The order of the low levels of Be₂Li⁹⁺ (isosceles triangle with apex angle 120°, R = 0.8 bohr)

Two electrons move in the continuum around fixed nuclei: Be(1) and Be(2) are each a distance R from Li, at an angle of 120°, where R = 0.8. In atomic units Ĥ = h₁ + h₂ + 1/r₁₂, with h = −∇²/2 − 4/r_Be(1) − 3/r_Li − 4/r_Be(2). Energies omit the nuclear repulsion, 2·12/0.8 + 16/1.3856 ≈ 41.547. The point group is C2v, with Be(1) at (0, 0.69, −0.11), Li at (0, 0, 0.29) and Be(2) at (0, −0.69, −0.11). Levels are numbered 1¹A₁, 2¹A₁, … in each sector. How much of their order can be proved?

Bounds are rounded outwards (lower ones down, upper ones up). Gaps come from the printed numbers.

The states of h below −2.96 are counted by the eigenvalues above 1 of its Birman–Schwinger kernel. Expanding that in 1950 Sturmians, with a bound on the rest, shows that eigenvalue number 29 is at most 0.985, so there are only 28: 12×a₁ + 7×b₂ + 6×b₁ + 3×a₂. Gaussian orbitals |i⟩ approximate those, and 3×b₁ + 3×b₂ + 5×a₁ + a₂ more allow for correlation. Bounds on their residuals prove h ≥ Σ eᵢ|i⟩⟨i| − 2.96(1 − P), where P projects on all 40. These are the main ones used below, with their radius about the centre of charge, their mean inverse distance from each kind of centre (which shows where they sit) and their e:

orbital | √⟨r²⟩ | ⟨1/r_Be(1)⟩ | ⟨1/r_Li⟩ | e
1a₁ | 0.639 | 1.94 | 2.18 | −15.980
1b₂ | 0.775 | 2.47 | 1.31 | −14.489
2a₁ | 0.719 | 1.79 | 2.69 | −11.690
1b₁ | 0.904 | 1.08 | 1.33 | −8.421
3a₁ | 0.91 | 1.22 | 1.25 | −8.230
4a₁ | 1.3 | 0.92 | 1.03 | −6.717

Without repulsion a configuration has its bare energy, the sum of its e. A state with an electron outside P is only known to lie above −15.980 − 2.96 = −18.940, a ceiling on every bound from these orbitals. Bazley's projection restores part of the repulsion: by Cauchy–Schwarz, 1/r₁₂ is at least the operator that is (Q r₁₂ Q)⁻¹ on a set Q of configurations and 0 elsewhere, so that replacement lowers every level. Here Q holds all 1600 products, and the true Ĥ in the same space gives upper bounds (25 s). Each gap is relative to the level's distance below the one-electron ion at −15.961.

level | leading configuration (uncertified) | its bare energy | lower | upper | gap
1¹A₁ | (1a₁)² 95% | −15.980 − 15.980 = −31.960 | −30.516 | −30.422 | 0.65%
1³B₂ | 1a₁ 1b₂ over 99% | −15.980 − 14.489 = −30.469 | −29.553 | −29.493 | 0.44%
1¹B₂ | 1a₁ 1b₂ 97% | −15.980 − 14.489 = −30.469 | −28.583 | −28.408 | 1.4%
2¹A₁ | (1b₂)² 84% | −14.489 − 14.489 = −28.978 | −27.528 | −27.373 | 1.4%
1³A₁ | 1a₁ 2a₁ over 99% | −15.980 − 11.690 = −27.670 | −26.520 | −26.459 | 0.58%
3¹A₁ | 1a₁ 2a₁ 87% | −15.980 − 11.690 = −27.670 | −25.802 | −25.553 | 2.6%
2³B₂ | 1b₂ 2a₁ over 99% | −14.489 − 11.690 = −26.179 | −25.151 | −25.079 | 0.79%
2¹B₂ | 1b₂ 2a₁ 95% | −14.489 − 11.690 = −26.179 | −24.567 | −24.351 | 2.6%
1³B₁ | 1a₁ 1b₁ 99% | −15.980 − 8.421 = −24.401 | −23.374 | −23.338 | 0.49%
1¹B₁ | 1a₁ 1b₁ 98% | −15.980 − 8.421 = −24.401 | −23.214 | −23.145 | 0.96%
2³A₁ | 1a₁ 3a₁ 99% | −15.980 − 8.230 = −24.210 | −23.169 | −23.125 | 0.61%
4¹A₁ | 1a₁ 3a₁ 97% | −15.980 − 8.230 = −24.210 | −22.995 | −22.905 | 1.3%
1¹A₂ | 1b₂ 1b₁ 83% | −14.489 − 8.421 = −22.910 | −21.957 | −21.911 | 0.77%
1³A₂ | 1b₂ 1b₁ 93% | −14.489 − 8.421 = −22.910 | −21.948 | −21.903 | 0.76%
5¹A₁ | 1a₁ 4a₁ 54% | −15.980 − 6.717 = −22.697 | −21.926 | −21.816 | 1.9%
3³A₁ | 1a₁ 4a₁ 99% | −15.980 − 6.717 = −22.697 | −21.878 | −21.844 | 0.58%

The same calculation puts every other level at −21.809 or above, so exactly 9·1 + 7·3 = 30 states lie lower, counting each level's spin and spatial degeneracy. The proved order is 1¹A₁ < 1³B₂ < 1¹B₂ < 2¹A₁ < 1³A₁ < 3¹A₁ < 2³B₂ < 2¹B₂ < 1³B₁ < {1¹B₁, 2³A₁} < 4¹A₁ < {1¹A₂, 1³A₂, 5¹A₁, 3³A₁}, with chains of overlapping enclosures in braces. Within braces, 1¹A₂ and 1³A₂ lie below 3³A₁.

Separate Temple–Lehmann bounds with correlated Gaussians narrow 1¹A₁ to [−30.42672, −30.426606], 1³B₂ to [−29.4945807, −29.4945394], 1¹B₂ to [−28.416709, −28.416604], 2¹A₁ to [−27.38017, −27.37992] and 3¹A₁ to [−25.57011, −25.56945].

Where one configuration makes up at least half of both a triplet and a singlet of the same symmetry, the best of these enclosures test Hund's rule. The means are those of the pure configuration in each spin:

configuration | levels | ⟨r₁₂⟩ | ⟨1/r₁₂⟩ | singlet − triplet | lower level
1a₁ 1b₂ | 1³B₂, 1¹B₂ | 1.19, 0.625 | 0.940, 2.18 | [1.0778304, 1.0779767] | triplet
1a₁ 2a₁ | 1³A₁, 3¹A₁ | 0.950, 0.782 | 1.19, 1.99 | [0.88889, 0.95055] | triplet
1b₂ 2a₁ | 2³B₂, 2¹B₂ | 1.14, 0.800 | 1.05, 1.80 | [0.512, 0.800] | triplet
1a₁ 1b₁ | 1³B₁, 1¹B₁ | 1.08, 0.973 | 1.07, 1.31 | [0.124, 0.229] | triplet
1a₁ 3a₁ | 2³A₁, 4¹A₁ | 1.07, 0.983 | 1.09, 1.35 | [0.130, 0.264] | triplet
1b₂ 1b₁ | 1³A₂, 1¹A₂ | 1.12, 1.11 | 1.03, 1.13 | [−0.054, 0.037] | undecided
1a₁ 4a₁ | 3³A₁, 5¹A₁ | 1.35, 1.33 | 0.855, 0.976 | [−0.082, 0.062] | undecided